Is Seidl's plan optimal for four electrons with a softened Coulomb repulsion?

On a continuous line, the unit cells from x = 0 to 8 have constant densities ρ = A 0.6, B 0.7, C 0.4, D 0.2, E 0.4, F 0.7, G 0.7, H 0.3. Pairs at distance d repel with w = 1/√(d² + 4). V is the least mean repulsion of any plan, a joint distribution of the 4 positions with density ρ.

Bounds on V are rounded outwards (lower ones down, upper ones up), and percentages come from the printed numbers. Numbers after “at least” are rounded down, and those after “within” up, as is the constant κ.

With ∫xρ = 15.5 and ∫x²ρ ≈ 82.73, the mean d² of a pair is at most (2/3)(82.73 − 240.25/4) ≈ 15.1, which would need a fixed centre of mass. As w is falling and convex in d², V ≥ 1.372.

The running totals of ρ are 0.6, 1.3, 1.7, 1.9, 2.3, 3, 3.7, 4. Seidl's plan puts particles where they reach t, t + 1, t + 2 and t + 3, for t uniform in (0, 1), moving linearly through
t | positions | repulsion, at the unrounded positions
0 | 0, 1.57, 4.25, 6 | 1.645
0.3 | 0.5, 2, 5, 6.43 | 1.653
0.6 | 1, 2.75, 5.43, 6.86 | 1.669
0.7 | 1.14, 3, 5.57, 7 | 1.671
0.9 | 1.43, 4, 5.86, 7.67 | 1.642
1 | 1.57, 4.25, 6, 8 | 1.619
Integrating over t gives V ≤ 1.653580. The plan would be optimal if w were convex in d, but w is concave below d ≈ 1.41. The tangent at d = 2.55 stays under w down to 0, and using it on that stretch makes w convex and gives V ≥ 1.633179. The two differ because neighbours come within 1.43.

A plan on cell centres becomes a continuous one, with the same distances, when all particles slide together across their cells. This one gives V ≤ 1.673:
probability | cells | d | repulsion, rounded
0.4 | ACFG | 2, 5, 6, 3, 4, 1 | 0.354 + 0.186 + 0.158 + 0.277 + 0.224 + 0.447 = 1.646
0.2 | ADFH | 3, 5, 7, 2, 4, 2 | 0.277 + 0.186 + 0.137 + 0.354 + 0.224 + 0.354 = 1.532
0.3 | BBEG | 0, 3, 5, 3, 5, 2 | 0.500 + 0.277 + 0.186 + 0.277 + 0.186 + 0.354 = 1.780
0.1 | BEFH | 3, 4, 6, 1, 3, 2 | 0.277 + 0.224 + 0.158 + 0.447 + 0.277 + 0.354 = 1.737

For a lower bound, take any plan and round each coordinate up or down at random, independently and without bias, to a mesh of spacing h. That adds a variance of h²/6 on average, so if w″ ≤ κ the repulsion rises by at most κh²/6 for each pair, or κh² in all. Here w″ peaks at d² = 6, and κ = 0.0253 suffices. Whatever the plan, each cell's weight goes equally to its ends, giving node occupations m. So for any potential u on the nodes, the rounded plan costs at least the mesh bound, Σmu + min(repulsion − Σu), minimized over all their configurations. For h = 1, with an optimal u rounded:
x = 0, 1, 2, 3, 4, 5, 6, 7, 8: m = 0.3, 0.65, 0.55, 0.3, 0.3, 0.55, 0.7, 0.5, 0.15; u = 0.001, 0.153, 0.287, 0.308, 0.379, 0.358, 0.32, 0.167, 0
Rounded down, Σmu is 0.9681 and the minimum is 0.6786, with particles at 1, 3, 6 and 6.

Finer meshes, with upper bounds from sliding plans across cells of side h (the best of which stands for V in gap/V), give
h | nodes | mesh bound | κh², rounded up | V ≥ | V ≤ | gap/V | time
1 | 9 | 1.646 | 0.026 | 1.620 | 1.673 | 3.2% | 0.02 s
1/2 | 17 | 1.6506 | 0.0064 | 1.6442 | 1.6575 | 0.80% | 0.02 s
1/4 | 33 | 1.6518 | 0.0016 | 1.6502 | 1.6536 | 0.21% | 0.09 s
1/8 | 65 | 1.65216 | 0.00040 | 1.65176 | 1.65251 | 0.045% | 0.5 s
1/16 | 129 | 1.652208 | 0.000099 | 1.652109 | 1.652292 | 0.011% | 8 s

In the finest mesh plan, particles can coincide, and the centre of mass has variance 0.26, against 0.32 in Seidl's. A particle's mean distance to its nearest neighbour, by its cell, is (uncertified)
cell | A | B | C | D | E | F | G | H
Seidl's plan | 1.58 | 1.92 | 1.67 | 2.04 | 1.64 | 1.54 | 1.50 | 1.71
mesh plan | 1.75 | 1.66 | 1.80 | 2.01 | 1.71 | 1.44 | 1.44 | 1.84

The best of these bounds are 1.652109 ≤ V ≤ 1.652292, so Seidl's plan is too high by at least 0.077%. Changing the range in w = 1/√(d² + s), and taking the better of the mesh h = 1/8 and the bounds from Seidl's plan:
s | V ≥ | V ≤ | Seidl's plan | which is
0.25 | 2.1756 | 2.1757 | 2.1757 | optimal, as the tangent at d = 0.64 leaves w unchanged at all its distances
1 | 2.0159 | 2.0160 | 2.0160 | optimal, as the tangent at d = 1.28 leaves w unchanged at all its distances
9 | 1.3575 | 1.3579 | 1.3644 | too high by at least 0.47%
36 | 0.85757 | 0.85766 | 0.86252 | too high by at least 0.56%